Bound states of a network with six attractive vertices and one lead

The wires are AB, BC, BF, GI of length 1; AD, CF, DE, EG, EH of length 2. A half-infinite lead starts at H. A continuous ψ has the energy ∫ψ′² + Σαψ(vertex)², with α = −2 at A, C, D, F, G and H; α = 0 at B, E and I. Count the levels λ = −κ² below the continuum, and bound them.

Bounds on λ and κ are rounded outwards (lower ones down, upper ones up), and for the supersolution κ coth κℓ is rounded down and κ/sinh κℓ up. Percentages and factors come from the printed bounds, and are rounded up.

For given vertex values, named after the vertices, the least energy is approached with ψ linear on the wires and nearly constant on the leads:

−A²/2 + 3B² − C²/2 − D² + 3E²/2 − F²/2 − G²/2 − 3H²/2 + I² − 2AB − AD − 2BC − 2BF − CF − DE − EG − EH − 2GI
= −(3/2)(H + E/3)² + (I − G)² − (3/2)(G + E/3)² + (11/6)(E − 3D/11)² − (25/22)(D + 11A/25)² − (7/25)(A + 25B/7)² + (46/7)(B − 7C/46 − 7F/46)² − (15/23)(C + F)².

With five negative squares, there are exactly five negative levels. Only eight squares appear, so there is also a bounded solution at exactly zero energy.

Cutting every wire at its midpoint lowers all levels, and forcing ψ = 0 at a vertex's neighbours raises the lowest. Either way, each attractive vertex is left at the centre of a star, whose κ solves one equation.

vertex | cut star | pinned star
A, C, F, G | κ[tanh(κ/2) + tanh(κ)] = 2, κ ≤ 1.362 | κ[coth(κ) + coth(2κ)] = 2, κ ≥ 0.742
D | κ[2 tanh(κ)] = 2, κ ≤ 1.2 | κ[2 coth(2κ)] = 2, κ ≥ 0.957
H | κ[1 + tanh(κ)] = 2, κ ≤ 1.109 | κ[1 + coth(2κ)] = 2, κ ≥ 0.98

So −1.86 ≤ λ₁ ≤ −0.960.

For given vertex values, the least energy plus κ²∫ψ² is a quadratic form. Its matrix Q has the diagonal α + κ×(leads) + Σκ coth κℓ and the off-diagonals −κ/sinh κℓ. At κ = 1.19, (κ coth κℓ, κ/sinh κℓ) is (1.432, 0.798) for ℓ = 1; (1.210, 0.223) for ℓ = 2. Rounded down and applied to (82, 53, 101, 46, 4, 101, 7, 3, 4), Q gives

A: 0.642×82 − 0.798×53 − 0.223×46 = 0.092
B: 4.296×53 − 0.798×(82 + 101 + 101) = 1.056
C: 0.642×101 − 0.798×53 − 0.223×101 = 0.025
D: 0.420×46 − 0.223×(82 + 4) = 0.142
E: 3.630×4 − 0.223×(46 + 7 + 3) = 2.032
F: 0.642×101 − 0.798×53 − 0.223×101 = 0.025
G: 0.642×7 − 0.223×4 − 0.798×4 = 0.41
H: 0.400×3 − 0.223×4 = 0.308
I: 1.432×4 − 0.798×7 = 0.142

Such a positive vector with no negative row (a supersolution) makes Q positive semidefinite, so λ₁ ≥ −1.4161. In general Q has one negative pivot for each level below −κ². Take the pivots from A to I.

At κ = 1.188 they are 0.640, 3.30, 0.447, 0.306, 3.46, 0.0018, 0.605, 0.360, 0.372, and at 1.187 the negative one is F's −0.0050, so −1.4114 ≤ λ₁ ≤ −1.4089.
At κ = 1.107 they are 0.512, 2.82, 0.273, 0.048, 2.15, −3.93, 0.493, 0.221, 0.0052, and at 1.106 the negative ones are F's −4.6 and I's −0.0011, so −1.2255 ≤ λ₂ ≤ −1.2232.
At κ = 1.042 they are 0.413, 2.31, 0.107, −0.496, 3.36, 0.0017, −1.11, 0.684, 0.031, and at 1.041 the negative ones are D's −0.52, F's −0.016 and I's −0.15, so −1.0858 ≤ λ₃ ≤ −1.0836.
At κ = 0.991 they are 0.337, 1.76, −0.076, 1.08, 3.02, −1.03, 0.316, −0.0026, 0.302, and at 0.99 the negative ones are C's −0.080, F's −1.1, H's −0.0046 and I's −0.27, so −0.9821 ≤ λ₄ ≤ −0.9801.
At κ = 0.63 they are −0.131, 10.1, −0.218, 0.174, 1.35, −0.059, 0.403, −0.803, 0.867, and at 0.629 the negative ones are A's −0.13, C's −0.22, F's −0.091, H's −0.85 and I's −0.28, so −0.3969 ≤ λ₅ ≤ −0.3956.

Against those upper bounds, κ² of the deepest cut stars overstates the binding energies by at most 32%, 52%, 72%, 90% and a factor of 3.7, and the supersolution, with κ set just above the numerical ground state's, overstates the first by at most 0.52%.